A trapped atom with Weyl spin–orbit coupling

A spin-½ particle in three continuum dimensions has H = ½p² + ½r² + ½σ·p + ½σ·L, with Pauli matrices σ and ħ = m = 1. Enclose E, the lowest level of total angular momentum J = 1/2.

Bounds, including intermediate ones, are rounded outwards (lower ones down, upper ones up). Relative gaps come from the printed numbers.

The oscillator states (n, ℓ) in this sector have ℓ = 0 or 1, and energy 2n + ℓ + 3/2. On them σ·L = 0 and −2. The term in σ·p joins (n, 0) to (n, 1), with the squared element 0.25(n + 3/2), and (n, 1) to (n + 1, 0), with 0.25(n + 1). The sector is a chain with energies aᵢ and bonds bᵢ from i to i + 1:
i | n, ℓ | aᵢ | bᵢ²
0 | 0, 0 | 1.5 | 0.375
1 | 0, 1 | 1.5 | 0.25
2 | 1, 0 | 3.5 | 0.625
3 | 1, 1 | 3.5 | 0.5
4 | 2, 0 | 5.5 | 0.875
5 | 2, 1 | 5.5 | 0.75
6 | 3, 0 | 7.5 | 1.125
7 | 3, 1 | 7.5 | 1

Cutting the chain gives upper bounds. For lower bounds, Cauchy–Schwarz trades each bond b of the tail for shifts −w and −b²/w of its two sites. If the tail then stays above ε, there are at most as many levels below ε as negative pivots dᵢ = aᵢ − ε − bᵢ²/dᵢ₊₁.

Keep 3 sites, with w alternating between 0.25 and 0.13 from b₂ on. Site 3 becomes 3.5 − 0.13 − 0.625/0.25 ≥ 0.8700, and site 4 becomes 5.5 − 0.25 − 0.5/0.13 ≥ 1.4038. Every two sites these rise by 1.0 and 0.077. At ε = 0.8337:
  d₂ = 2.6663 − 0.25 ≈ 2.4163
  d₁ = 0.6663 − 0.25/2.4163 ≈ 0.562836
  d₀ = 0.6663 − 0.375/0.562836 ≈ 0.000031
With no negative pivots, E ≥ 0.8337. The plain cut at ε = 0.8389 has
  d₂ = 2.6611
  d₁ = 0.6611 − 0.25/2.6611 ≈ 0.567154
  d₀ = 0.6611 − 0.375/0.567154 ≈ −0.000096
With one negative pivot, E ≤ 0.8389.

Keep 6 sites, with w alternating between 0.13 and 0.18 from b₅ on. Site 6 becomes 7.5 − 0.18 − 0.75/0.13 ≥ 1.55076923, and site 7 becomes 7.5 − 0.13 − 1.125/0.18 ≥ 1.12000000. Every two sites these rise by 0.077 and 0.61. At ε = 0.83383452:
  d₅ = 4.66616548 − 0.13 ≈ 4.5361655
  d₄ = 4.66616548 − 0.875/4.5361655 ≈ 4.47327128
  d₃ = 2.66616548 − 0.5/4.47327128 ≈ 2.554390457
  d₂ = 2.66616548 − 0.625/2.554390457 ≈ 2.421488712
  d₁ = 0.66616548 − 0.25/2.421488712 ≈ 0.5629232065
  d₀ = 0.66616548 − 0.375/0.5629232065 ≈ 0.000000014
With no negative pivots, E ≥ 0.83383452. The plain cut at ε = 0.83383482 has
  d₅ = 4.66616518
  d₄ = 4.66616518 − 0.875/4.6661652 ≈ 4.47864503
  d₃ = 2.66616518 − 0.5/4.47864503 ≈ 2.5545242715
  d₂ = 2.66616518 − 0.625/2.5545242715 ≈ 2.4215012295
  d₁ = 0.66616518 − 0.25/2.4215012295 ≈ 0.56292344014
  d₀ = 0.66616518 − 0.375/0.56292344014 ≈ −0.0000000092
With one negative pivot, E ≤ 0.83383482.

In exact arithmetic, with gaps relative to the oscillator energy 1:
sites | first w | lower | upper | relative gap | seconds
1 | 0.68 | 0.81 | 1.51 | 0.70 | 0.03
2 | 0.13 | 0.819 | 0.888 | 0.069 | 0.03
3 | 0.25 | 0.8337 | 0.8389 | 0.0052 | 0.03
4 | 0.13 | 0.83379 | 0.83407 | 2.8e-4 | 0.03
5 | 0.2 | 0.833834 | 0.833845 | 1.1e-5 | 0.04
6 | 0.13 | 0.83383452 | 0.83383482 | 3.0e-7 | 0.04
8 | 0.13 | 0.83383455955 | 0.83383455969 | 1.4e-10 | 0.04

The eigenstate's weights on sites 0 to 5 are about 0.44666, 0.52858, 0.02254, 0.00216, 5.4e-5 and 2.3e-6 (uncertified).

The lowest level at four values of J:
J | without σ·p | lower | upper
1/2 | 1.5 | 0.83383 | 0.83384
3/2 | 2 | 1.50276 | 1.50277
5/2 | 2.5 | 2.07568 | 2.07569
7/2 | 3 | 2.61541 | 2.61542
Of these, J = 1/2 is the lowest.